Quantum free energy of two trapped particles with a double-well bond at T = 1/2

With ħ and Boltzmann's constant 1, H = (p_x² + p_y²)/2 + V on the whole plane, and V = 2x² + 2y² − (9/4)(x − y)² + (1/2)(x − y)⁴. Bound F = −T ln Z, where Z = tr e^(−H/T).

Bounds are rounded outwards (lower ones down, upper ones up), and the gaps between them come from the printed numbers, unless stated otherwise.

Expanded, V = (1/2)x⁴ − 2x³y + 3x²y² − 2xy³ + (1/2)y⁴ − (1/4)x² + (9/2)xy − (1/4)y².

Take a Gaussian state centred at 0 with covariances [7/25, −1/25; −1/25, 7/25] in position and [1, 1/10; 1/10, 1] in momentum. By Wick, ⟨x⁴⟩ = 147/625, ⟨x³y⟩ = −21/625, ⟨x²y²⟩ = 51/625, ⟨xy³⟩ = −21/625, ⟨y⁴⟩ = 147/625, ⟨x²⟩ = 7/25, ⟨xy⟩ = −1/25 and ⟨y²⟩ = 7/25, so ⟨H⟩ = 1 + 147/1250 + 42/625 + 153/625 + 42/625 + 147/1250 − 7/100 − 9/50 − 7/100 = 809/625. The covariances' product has eigenvalues (n + ½)² = 33/125, 36/125, and those Bose occupations give the entropy S = Σ[(n + 1)ln(n + 1) − n ln n] ≈ 0.23155. Any state has ⟨H⟩ − TS ≥ F (Gibbs–Bogoliubov), so F ≤ 1.1787.

Oscillator states |n,m⟩ of frequencies 7/4 and 7/4 have ⟨H⟩ = (12/49)n² + (48/49)nm + (12/49)m² + (575/392)n + (575/392)m + 479/392, whose lowest values are 1.222, 2.934, 2.934, 5.135, 5.135, 5.625. By Peierls's inequality their Boltzmann factors sum to at most Z, so all those with n, m ≤ 17 together give F ≤ 1.1900.

From below, V = (5/4)x² + (3/2)xy + (5/4)y² − 9/8 + P with P = (1/2)(x² − 2xy + y² − 3/2)² ≥ 0. Dropping P lowers every level, and leaves a harmonic well with floor −9/8, Hessian [5/2, 3/2; 3/2, 5/2] and ω² = 1, 4. The floor plus Σ T ln(2 sinh(ω/2T)), about −1.12500 + 0.42729 + 0.99076, gives F ≥ 0.2930.

Golden–Thompson, tr e^(A+B) ≤ tr e^A e^B, puts F above its classical value: Z ≤ (T/2π) ∫e^(−V/T). The first factor is 0.079577, and interval arithmetic puts the integral at most 5.371, so F ≥ 0.4250.

Jensen's inequality for paths about their centroid (Feynman–Hibbs) smears V with variance 1/(12T) = 1/6 into (1/2)x⁴ − 2x³y + 3x²y² − 2xy³ + (1/2)y⁴ + (3/4)x² + (5/2)xy + (3/4)y² + 1/12. The same formula then bounds Z from below, with an integral of at least 1.1601, so F ≤ 1.1913.

Another split, picked for its gap in a larger basis, is V = (11/4)x² − (3/2)xy + (11/4)y² − 9/2 + P with P = (1/2)(x² − 2xy + y² − 3)². Now keep P, and let Π project on the harmonic well's states of few quanta. The levels of ΠHΠ bound F from above. Replacing P by the smaller PΠ(ΠPΠ)⁻¹ΠP (Bazley–Fox) bounds it from below, and changes only finitely many harmonic levels, so the rest sum exactly. Gaps are relative to the estimated mean energy above V's minimum, Δ ≈ 2.03.
quanta | states | F ≥ | F ≤ | gap/Δ | time
1 | 3 | 0.835 | 1.355 | 26% | <0.01 s
2 | 6 | 1.053 | 1.098 | 2.2% | <0.01 s
4 | 15 | 1.065 | 1.079 | 0.69% | 0.01 s
6 | 28 | 1.0681 | 1.0698 | 0.084% | 0.01 s
8 | 45 | 1.06846 | 1.06879 | 0.016% | 0.02 s
12 | 91 | 1.068512 | 1.068524 | 0.00059% | 0.04 s
16 | 153 | 1.0685145 | 1.0685153 | 3.9×10⁻⁵% | 0.1 s
With 15 states the first levels lie in [1.116, 1.123], [2.34, 2.44], [3.11, 3.13], [4.34, 4.44], [4.77, 4.97], [5.11, 5.13]. With the first split, 45 states would leave an unrounded gap of 2.0% of Δ.

These are the bounds on F over a range of temperatures, with each simple method's parameters chosen anew.
T | harmonic: F ≥ | classical: F ≥ | 153 states | Gaussian: F ≤ | Peierls: F ≤ | Hibbs: F ≤
1 | −0.200 | 0.288 | [0.701, 0.702] | 0.876 | 0.863 | 0.738
1/2 | 0.293 | 0.425 | [1.068, 1.069] | 1.179 | 1.190 | 1.192
1/4 | 0.395 | 0.177 | [1.115, 1.116] | 1.206 | 1.223 | 1.530
1/8 | 0.407 | −0.123 | [1.116, 1.117] | 1.206 | 1.222 | 3.091